Proving the ground-state spin of a seven-site cluster with 13 bonds as a site energy varies

The seven sites have one orbital each, and the 13 bonds are 1–2–…–7, 1–5, 1–7, 2–5, 2–7, 3–6, 4–7 and 5–7. The Hamiltonian is H = −t Σ hᵢⱼ + U Σ nᵢ↑nᵢ↓, where hᵢⱼ = Σσ (c†ᵢσ cⱼσ + h.c.) hops along a bond. Here t = 1 and U = 8, so energies are in units of t.

Let H(λ) be this Hamiltonian with the energy of site 1 lowered by λ. E(S) is the finite model's lowest energy with nine electrons and total spin S. Which spin is lowest at each point of 0.5 ≤ λ ≤ 3?

Lower bounds are rounded down, intervals where the spin is proved are rounded inwards, and those that contain a crossing outwards. Percentages come from the printed intervals.

Values on a grid prove nothing in between, but each E is a minimum of functions linear in λ, and so is concave. It therefore lies above the chord through any two lower bounds, between their points, and below the straight line ⟨H(λ)⟩ of any one trial state, whose slope is that state's occupation of the shifted sites, with a minus sign. The lower bounds below come from verified Cholesky factorizations (the numbers of multiplets are 490 for S = 1/2 and 224 for S = 3/2; 0.4 s in all), and the lines from the lowest state at each point, rounded upwards.

λ | E(1/2) ≥ | line above E(1/2) | E(3/2) ≥ | line above E(3/2) | other spins ≥
0.5 | 9.5266 | 10.186 − 1.3186λ | 9.5580 | 10.2276 − 1.3391λ | 10.4860
1 | 8.8493 | 10.242 − 1.3925λ | 8.8654 | 10.2993 − 1.4337λ | 9.7083
1.3 | 8.4242 | 10.2992 − 1.4422λ | 8.4259 | 10.3723 − 1.4971λ | 9.2172
1.5 | 8.1323 | 10.3482 − 1.4771λ | 8.1221 | 10.433 − 1.5405λ | 8.8804
2 | 7.3711 | 10.5077 − 1.5682λ | 7.3251 | 10.6169 − 1.6458λ | 8.0105
3 | 5.7032 | 11.0666 − 1.7877λ | 5.5922 | 11.0109 − 1.8061λ | 6.1821

The lines above E(3/2) from λ = 2 and 3 meet at λ ≈ 2.4579, at a height of 6.5717. The nearest rival chord, under E(1/2), is at 6.6074 there and clears both ends too, so S = 3/2 on that whole interval. Between λ = 1.3 and 1.5, the chord under E(3/2) minus the line 10.2992 − 1.4422λ above E(1/2) goes from 0.00156 to −0.0138, which gives S = 1/2 from 1.3 up to 1.32. Between λ = 1.5 and 1.3, the chord under E(1/2) minus the line 10.433 − 1.5405λ above E(3/2) goes from 0.01005 to −0.00615, which gives S = 3/2 from 1.5 down to 1.376. The points were chosen one at a time, each near the middle of a long stretch that was still open. Using every interval's chords and the lines from its two ends, they decide this much:

point added | proved | share of the range left open
0.5 and 3 | S = 1/2 on (0.5, 0.61); S = 3/2 on (2.61, 3) | 80%
2 | S = 1/2 on (0.5, 0.68); S = 3/2 on (1.79, 3) | 44%
1 | S = 1/2 on (0.5, 1.1); S = 3/2 on (1.73, 3) | 25%
1.5 | S = 1/2 on (0.5, 1.16); S = 3/2 on (1.41, 3) | 10%
1.3 | S = 1/2 on (0.5, 1.32); S = 3/2 on (1.35, 3) | 1.2%

The doublet and the quartet cross somewhere in 1.32 ≤ λ ≤ 1.35. At λ = 1.3 their lines' slopes are −1.4422 and −1.4971, so raising λ favours the quartet.